Quantum free energy of a tilted double well at T = 1/3

With ħ and Boltzmann's constant 1, H = p²/2 + V on the whole line, and V = (1/4)x⁴ − (1/2)x² + (1/4)x. Bound F = −T ln Z, where Z = tr e^(−H/T).

Bounds are rounded outwards (lower ones down, upper ones up), and the gaps between them come from the printed numbers, unless stated otherwise.

Take a Gaussian state centred at −2/7 with variances 4/7 in x and 4/7 in p. By Wick, ⟨x⁴⟩ = 3040/2401 and ⟨x²⟩ = 32/49, so ⟨H⟩ = 2/7 + 760/2401 − 16/49 − 1/14 = 981/4802. The variances' product is (n + ½)² = 16/49, and that Bose occupation n gives the entropy S = (n + 1)ln(n + 1) − n ln n ≈ 0.2624. Any state has ⟨H⟩ − TS ≥ F (Gibbs–Bogoliubov), so F ≤ 0.1169.

Oscillator states |n⟩ of frequency 1 about −1/3 have ⟨H⟩ = (3/8)n² + (13/24)n + 175/1296, whose lowest values are 0.135, 1.052, 2.718, 5.135, 8.302. By Peierls's inequality their Boltzmann factors sum to at most Z, so all those with n ≤ 39 together give F ≤ 0.1143.

From below, V = (1/5)x² + (1/4)x − 49/100 + P with P = (1/4)(x² − 7/5)² ≥ 0. Dropping P lowers every level, and leaves a harmonic well with floor −909/1600 at −5/8 and ω² = 2/5. The floor plus T ln(2 sinh(ω/2T)), about −0.56813 + 0.26207, gives F ≥ −0.3061.

Golden–Thompson, tr e^(A+B) ≤ tr e^A e^B, puts F above its classical value: Z ≤ √(T/2π) ∫e^(−V/T). The first factor is 0.23033, and interval arithmetic puts the integral at most 5.865, so F ≥ −0.1003. Keeping ω²(x + 1/2)²/2 with the kinetic energy, for ω = 3/4, Mehler's kernel gives Z ≤ √(ω/(2π sinh(ω/T))) ∫exp((κ(x + 1/2)² − V)/T) with κ = ω²/2 − Tω tanh(ω/2T) ≈ 0.07892. The first factor is 0.1595, and with κ unrounded the integral is at most 6.952, so F ≥ −0.0345.

Jensen's inequality for paths about their centroid (Feynman–Hibbs) smears V with variance 1/(12T) = 1/4 into (1/4)x⁴ − (1/8)x² + (1/4)x − 5/64. The same formula then bounds Z from below, with an integral of at least 3.2877, so F ≤ 0.0927. Binding paths to their centroid with frequency ω = 5/4 (Feynman–Kleinert) cuts the variance to v = (T/ω²)(u coth u − 1) ≈ 0.20593, where u = ω/2T, and adds T ln(sinh u/u) − ω²v/2 ≈ 0.0156. The potential is then about 0.25x⁴ − 0.1911x² + 0.25x − 0.05556. Unrounded, it gives an integral of at least 3.431, so F ≤ 0.0785.

Another split, picked for its gap in a larger basis, is V = (5/4)x² + (1/4)x − 49/16 + P with P = (1/4)(x² − 7/2)². Now keep P, and let Π project on the harmonic well's lowest states. The levels of ΠHΠ bound F from above. Replacing P by the smaller PΠ(ΠPΠ)⁻¹ΠP (Bazley–Fox) bounds it from below, and changes only finitely many harmonic levels, so the rest sum exactly. Gaps are relative to the estimated mean energy above V's minimum, Δ ≈ 0.677.
states | F ≥ | F ≤ | gap/Δ | time
2 | −0.084 | 0.236 | 47% | <0.01 s
4 | 0.0613 | 0.0666 | 0.78% | <0.01 s
6 | 0.0619 | 0.0647 | 0.41% | <0.01 s
8 | 0.06240 | 0.06255 | 0.022% | <0.01 s
12 | 0.0624351 | 0.0624416 | 0.00096% | <0.01 s
16 | 0.0624363 | 0.0624365 | 3.0×10⁻⁵% | <0.01 s
With 8 states the first levels lie in [0.0923, 0.0925], [0.8886, 0.8892], [2.123, 2.127], [3.587, 3.592], [5.21, 5.37]. With the first split, 12 states would leave an unrounded gap of 0.27% of Δ.

These are the bounds on F over a range of temperatures, with each simple method's parameters chosen anew.
T | harmonic: F ≥ | classical: F ≥ | Mehler: F ≥ | 16 states | Gaussian: F ≤ | Peierls: F ≤ | Hibbs: F ≤ | Kleinert: F ≤
4/3 | −1.360 | −0.815 | −0.780 | [−0.742, −0.741] | −0.601 | −0.650 | −0.739 | −0.739
2/3 | −0.555 | −0.219 | −0.173 | [−0.111, −0.110] | −0.024 | −0.040 | −0.101 | −0.105
1/3 | −0.307 | −0.101 | −0.035 | [0.062, 0.063] | 0.117 | 0.115 | 0.093 | 0.079
1/6 | −0.255 | −0.160 | −0.059 | [0.090, 0.091] | 0.134 | 0.134 | 0.181 | 0.122
1/12 | −0.250 | −0.270 | −0.121 | [0.092, 0.093] | 0.136 | 0.134 | 0.473 | 0.131